Closed walks for free fermions on a 3 × 3 torus

Each site has one fermion mode, and the number of particles is free. Enclose the lowest eigenvalue E₀ of
  (a) H = (−c₁†c₂ − c₁†c₃ − c₁†c₄ − c₁†c₇ − c₂†c₃ − c₂†c₅ − c₂†c₈ − c₃†c₆ − c₃†c₉ − c₄†c₅ − c₄†c₆ − c₄†c₇ − c₅†c₆ − c₅†c₈ − c₆†c₉ − c₇†c₈ − c₇†c₉ − c₈†c₉ + h.c.) + c₁†c₁ + c₂†c₂ + c₃†c₃ + c₄†c₄ + c₅†c₅ + c₆†c₆ + c₇†c₇ + c₈†c₈ + c₉†c₉
  (b) H = (−c₁†c₂ − c₁†c₃ − c₁†c₄ − c₁†c₇ − c₂†c₃ − c₂†c₅ − c₂†c₈ − c₃†c₆ − c₃†c₉ − c₄†c₅ − c₄†c₆ − c₄†c₇ − c₅†c₆ − c₅†c₈ − c₆†c₉ − c₇†c₈ − c₇†c₉ − c₈†c₉ + h.c.)
  (c) H = (−c₁†c₂ − c₁†c₃ − c₁†c₄ − c₁†c₇ − c₂†c₃ − c₂†c₅ − c₂†c₈ − c₃†c₆ − c₃†c₉ − c₄†c₅ − c₄†c₆ − c₄†c₇ − c₅†c₆ − c₅†c₈ − c₆†c₉ − c₇†c₈ − c₇†c₉ − c₈†c₉ + h.c.) + 2c₁†c₁ + 2c₂†c₂ + 2c₃†c₃ + 2c₄†c₄ + 2c₅†c₅ + 2c₆†c₆ + 2c₇†c₇ + 2c₈†c₈ + 2c₉†c₉

Bounds, including intermediate ones, are rounded outwards (lower ones down, upper ones up). Percentages come from the rounded numbers as printed.

(a) Let T be the one-particle matrix. Filling its negative levels gives E₀ = (tr T − S)/2, with S = tr |T|. S is bounded through the traces of powers of T, which are sums over closed walks. Here tr T = 9. Applied to each site's unit vector, T, T² and T³ give
  site 1 (and 2, 3, 4, 5, 6, 7, 8, 9, in another order): (1, −1, −1, −1, 0, 0, −1, 0, 0), (5, −1, −1, −1, 2, 2, −1, 2, 2), (9, −9, −9, −9, 0, 0, −9, 0, 0)
Their squared norms add up to tr T² = 9·5 = 45, tr T⁴ = 9·45 = 405 and tr T⁶ = 9·405 = 3645. By Hölder's inequality, √((tr T²)³/tr T⁴) ≤ S ≤ √(n tr T²) for n sites. That is √(45³/405) ≤ S ≤ √(9·45), or 15 ≤ S ≤ 20.1247.

By the rows' sums of absolute values, every level has a size x between 0 and 5. Sum over the levels a polynomial that is nonnegative there, and whose only odd power is x:
  (x − 2)²(5 − x)(x + 9) = −x⁴ + 57x² − 196x + 180, so S ≤ (−405 + 57·45 + 180·9)/196 = 135/7 ≤ 19.2858
  (2x² − 6x + 1)²(2x² + 12x + 19) = 8x⁶ − 132x⁴ + 618x² − 216x + 19, so S ≤ (8·3645 − 132·405 + 618·45 + 19·9)/216 = 409/24 ≤ 17.0417
Finally, E₀ = (9 − S)/2.

Hence −4.0209 ≤ E₀ ≤ −3, a gap of 14% of the upper bound's depth below the spectrum's mean (at 9/2). Numerically (uncertified) E₀ ≈ −3.0000, so the lower bound has all of the slack.

(b) Here tr T = 0. Applied to each site's unit vector, T, T² and T³ give
  site 1 (and 2, 3, 4, 5, 6, 7, 8, 9): (0, −1, −1, −1, 0, 0, −1, 0, 0), (4, 1, 1, 1, 2, 2, 1, 2, 2), (−4, −9, −9, −9, −6, −6, −9, −6, −6)
So tr T² = 9·4 = 36, tr T⁴ = 9·36 = 324 and tr T⁶ = 9·484 = 4356. By Hölder's inequality, √(36³/324) ≤ S ≤ √(9·36), or 12 ≤ S ≤ 18.

Now x ≤ 4:
  (2x − 3)²(4 − x)(x + 7) = −4x⁴ + 139x² − 363x + 252, so S ≤ (−4·324 + 139·36 + 252·9)/363 = 1992/121 ≤ 16.4629
  (2x² − 11x + 12)²(4x² + 44x + 145) = 16x⁶ − 680x⁴ + 13465x² − 31944x + 20880, so S ≤ (16·4356 − 680·324 + 13465·36 + 20880·9)/31944 ≤ 16.3423
  x(x − 2)²(4 − x)(x² + 8x + 18) = −x⁶ + 26x⁴ − 232x² + 288x, so S ≥ (4356 − 26·324 + 232·36)/288 = 119/8 = 14.875
Finally, E₀ = −S/2.

Hence −8.1712 ≤ E₀ ≤ −7.4375, a gap of 9.9% of the upper bound's depth below the spectrum's mean (at 0). Numerically E₀ ≈ −8.0000, so the upper bound has 77% of the slack.

(c) Here tr T = 18. Applied to each site's unit vector, T, T² and T³ give
  site 1 (and 2, 3, 4, 5, 6, 7, 8, 9): (2, −1, −1, −1, 0, 0, −1, 0, 0), (8, −3, −3, −3, 2, 2, −3, 2, 2), (28, −15, −15, −15, 6, 6, −15, 6, 6)
So tr T² = 9·8 = 72, tr T⁴ = 9·116 = 1044 and tr T⁶ = 9·1828 = 16452. By Hölder's inequality, √(72³/1044) ≤ S ≤ √(9·72), or 18.9081 ≤ S ≤ 25.4559.

Now x ≤ 6:
  (2x − 5)²(6 − x)(x + 11) = −4x⁴ + 339x² − 1445x + 1650, so S ≤ (−4·1044 + 339·72 + 1650·9)/1445 ≤ 24.2783
  (x² − 5x + 4)²(x² + 10x + 29) = x⁶ − 38x⁴ + 573x² − 1000x + 464, so S ≤ (16452 − 38·1044 + 573·72 + 464·9)/1000 = 22.212
Finally, E₀ = (18 − S)/2.

Hence −2.106 ≤ E₀ ≤ −0.4540, a gap of 17% of the upper bound's depth below the spectrum's mean (at 9). Numerically E₀ ≈ −2.0000, so the upper bound has 94% of the slack.